Boundary terms in a cluster bound for the extended Hubbard model on the two-leg ladder with flux π at n = 5/6

Spin-½ electrons move on an infinite one-dimensional lattice with sites A and B in each cell. Each cell's bonds, with the far end's cell offset in brackets, are of two types:
  α: A–A(1), with t = 1; B–B(1), with t = −1
  β (rungs): A–B, with t = 1.5
Each site has three bonds.

  H = Σ_bonds [−t T_ij + V n_i n_j] + Σ_sites U d_i,

with T_ij = Σ_σ (c†_iσ c_jσ + h.c.), n_i = n_i↑ + n_i↓ and d_i = n_i↑ n_i↓. Here V = 1.5 and U = 2. There are n = 5/6 electrons per site, or 5/3 per cell, and e is the ground-state energy per site.

Take the cluster A0 B0 A1 B1 A2, with sites numbered 1 to 5 in that order. Sites are named by position, so B1 is site B of cell 1. Which equalities between the means of equivalent operators raise its lower bound on e most, starting from equal weights?

Bounds are rounded outwards (lower ones down, upper ones up). Gaps and percentages come from the printed numbers.

Averaging a ground state over the lattice's symmetries keeps its energy and gives equivalent terms equal means. All sites are equivalent. Symmetries may change signs of c, so within a type a hopping on a bond of opposite t counts with a minus sign. So if a cluster operator h has the same total coefficient, for each type of term, as one cell of H − μ Σ n_i, then 2e − (5/3)μ = ⟨h⟩, which is at least the lowest level λ of h over all sectors of particle number and Sᶻ. Each bound has its own best μ, and a cluster's means refer to a mixture of the lowest states of h with the right density. The cluster has the bonds α 13 24 35, β 12 34. Equal weights give
  h = −(2/3)(T_13 + T_35) + (2/3) T_24 − 0.75(T_12 + T_34) + 0.8(d_1 + d_2 + d_3 + d_4 + d_5) + (n_1 n_3 + n_2 n_4 + n_3 n_5) + 0.75(n_1 n_2 + n_3 n_4) − μ[0.4(n_1 + n_2 + n_3 + n_4 + n_5)],
and e ≥ −0.7834 at μ ≈ 3.03. The largest sector has 100 states. Some of the means that should agree are (uncertified)
  d_1 0.174, d_2 0.274, d_3 0.123, d_4 0.152, d_5 0.213;
  T_13 0.728, −T_24 1.311, T_35 1.414;
  n_1 n_3 0.325, n_2 n_4 0.410, n_3 n_5 0.315;
  T_12 1.404, T_34 0.758;
  n_1 n_2 0.443, n_3 n_4 0.303;
  n_1 0.819, n_2 0.978, n_3 0.625, n_4 0.763, n_5 0.982.

Upper bounds come from trial states. Uncorrelated sites, filled at random so as to minimize just the on-site terms, have energy 1.5625. A Hartree–Fock state in a doubled cell (local spins up to 0.14, a net spin of 0.02 per site, densities that differ by up to 0.69 on equivalent sites) gives e ≤ −0.1612. Matrix-product states of bond dimension 16, 40 and 100 give e ≤ −0.2270, −0.2547 and −0.2617. A gap is the distance from a lower bound to −0.2617, relative to the energy 1.5625 + 0.2617 = 1.8242 gained over the uncorrelated sites.

If operators F and G are equivalent in the lattice, a multiple of F − G may be added to h, and the best one forces ⟨F⟩ = ⟨G⟩. The sign changes can also make a mean vanish. Such operators are left out here, although forcing them to zero may gain more than any of these relations. We write X_ij = Σ_σ (c†_iσ c_jσ + h.c.) n_i,−σ and Y_ij = Σ_σ (c†_iσ c_jσ + h.c.)(n_i,−σ − n_j,−σ)². For the five types of operator whose means disagree most, among simple ones on up to three orbitals, imposing just the most violated relation gives
  n_1 T_45 − n_5 T_14, with mean 1.359: e ≥ −0.6922;
  X_54 + X_45, with mean 0.775: e ≥ −0.7050;
  Y_12 − Y_34, with mean 0.713: e ≥ −0.7345;
  Y_35 − Y_13, with mean 0.699: e ≥ −0.7412;
  n_2 T_45 + n_5 T_23, with mean 0.692: e ≥ −0.7397.
Each step below makes such trials and keeps the best, reoptimizing all coefficients. An arrow is a translation, and ~ another symmetry.
step | F | G | their sites | ⟨F⟩, ⟨G⟩ before | both after | lower bound | its rise as a share of the starting gap
1 | n_1 T_45 | n_5 T_14 | A0 B1 A2 ~ A2 A0 B1 | 0.796, −0.563 | 0.052 | −0.6922 | 17%
2 | −T_24 | T_13 | B0 B1 ~ A0 A1 | 1.330, 0.789 | 0.922 | −0.6626 | 5.7%
3 | n_2 T_45 | −n_5 T_23 | B0 B1 A2 ~ A2 B0 A1 | 0.611, −0.188 | 0.088 | −0.5817 | 16%
4 | X_12 | X_34 | A0 B0 → A1 B1 | 0.519, 0.259 | 0.373 | −0.5722 | 1.8%
5 | X_54 | −X_45 | A2 B1 ~ B1 A2 | 0.125, −0.152 | −0.038 | −0.5618 | 2.0%
6 | n_3 T_45 | n_1 T_23 | A1 B1 A2 → A0 B0 A1 | −0.091, −0.279 | −0.187 | −0.5548 | 1.3%
7 | n_4 T_12 | n_2 T_34 | B1 A0 B0 ~ B0 A1 B1 | 0.879, 0.671 | 0.759 | −0.5495 | 1.0%
8 | d_2 T_35 | −d_5 T_24 | B0 A1 A2 ~ A2 B0 B1 | 0.342, 0.125 | 0.238 | −0.5384 | 2.1%
9 | n_5 T_13 | n_1 T_35 | A2 A0 A1 ~ A0 A1 A2 | 0.805, 0.652 | 0.727 | −0.5346 | 0.7%

Steps 1, 3, 4, 5, 6, 7, 8 and 9 bring in operators that h did not contain. Rounded to three decimals, the final certificate, at μ = 2.398, adds to h
  −0.01(n_1 T_45 − n_5 T_14) + 0.417(−T_24 − T_13) + 0.223(n_2 T_45 + n_5 T_23) + 0.058(X_12 − X_34) + 0.122(X_54 + X_45) + 0.267(n_3 T_45 − n_1 T_23) + 0.212(n_4 T_12 − n_2 T_34) + 0.203(d_2 T_35 + d_5 T_24) + 0.099(n_5 T_13 − n_1 T_35).
With 0, 1, 2, … electrons the lowest levels are about 0.00, −2.51, −4.37, −5.065, −5.066, −5.066, −4.88, −2.57, 0.47, 5.98, 12.41. The proved minimum gives e ≥ [−5.0663 + 2.398 × 5/3]/2 ≥ −0.5349. A separate certificate, not shown, has less rounded coefficients, and its own minimum over all particle numbers gives −0.5346.

Optimizing the weights of H's terms imposes 14 relations and gives −0.5732. Whole families, with S_i the spin at i, P_ij = c†_i↑ c†_i↓ c_j↓ c_j↑ + h.c., S_ij = ½ c†_i σ c_j + h.c. (σ being the Pauli matrices) and R_kij = c†_k↑ c†_k↓ (c_i↓ c_j↑ + c_j↓ c_i↑) + h.c., add to that:
family | more relations | lower bound | share of that gap closed
+ n_k T_ij | 17 | −0.4719 | 33%
+ d_k T_ij | 17 | −0.5120 | 20%
+ S_k·S_ij | 17 | −0.5140 | 19%
+ X_ij | 15 | −0.5210 | 17%
+ R_kij | 17 | −0.5284 | 14%
+ n_k S_i·S_j | 17 | −0.5400 | 11%
+ d_k S_i·S_j | 17 | −0.5509 | 7.2%
+ n_i d_j | 15 | −0.5622 | 3.5%
+ S_i·S_j | 5 | −0.5639 | 3.0%
+ Y_ij | 3 | −0.5699 | 1.1%
+ d_i d_j | 5 | −0.5711 | 0.7%
+ P_ij | 5 | −0.5713 | 0.6%
+ n_k n_i n_j | 5 | −0.5715 | 0.5%
+ n_i n_j | 2 | −0.5726 | 0.2%
+ the families on up to two orbitals together | 50 | −0.4806 | 30%
The first eight families' largest mismatches at the optimized weights are n_3 T_45 0.166 against −n_2 T_14 −0.287; −d_4 T_35 −0.108 against −d_2 T_13 −0.211; S_4·S_12 0.014 against S_5·S_34 −0.119; X_54 0.168 against −X_45 −0.204; R_325 0.0003 against R_425 −0.139; n_5 S_2·S_4 −0.071 against n_2 S_3·S_5 −0.113; d_4 S_3·S_5 −0.004 against d_2 S_1·S_3 −0.019; n_4 d_5 0.280 against n_3 d_2 0.249.

The gap 0.2189 of the bound −0.4806 splits among the terms of H by the difference of their uncertified means (each T as on the first bond of its type):
term | coefficient per site | mean in the bound | in the best trial state | part of the gap
d_i | 2 | 0.2026 | 0.1974 | −0.010
T_ij on α bonds | −1 | 1.0516 | 0.8113 | 0.240
n_i n_j on α bonds | 1.5 | 0.4136 | 0.4534 | 0.060
T_ij on β bonds | −0.75 | 1.0245 | 1.0895 | −0.049
n_i n_j on β bonds | 0.75 | 0.4184 | 0.3891 | −0.022

Result: −0.4719 ≤ e ≤ −0.2617, a gap of 12%. The lower bound comes from adding the family n_k T_ij, by a separate certificate that is not shown. The best mean-field energy found, −0.1612, is too high by 0.1005 to 0.3107.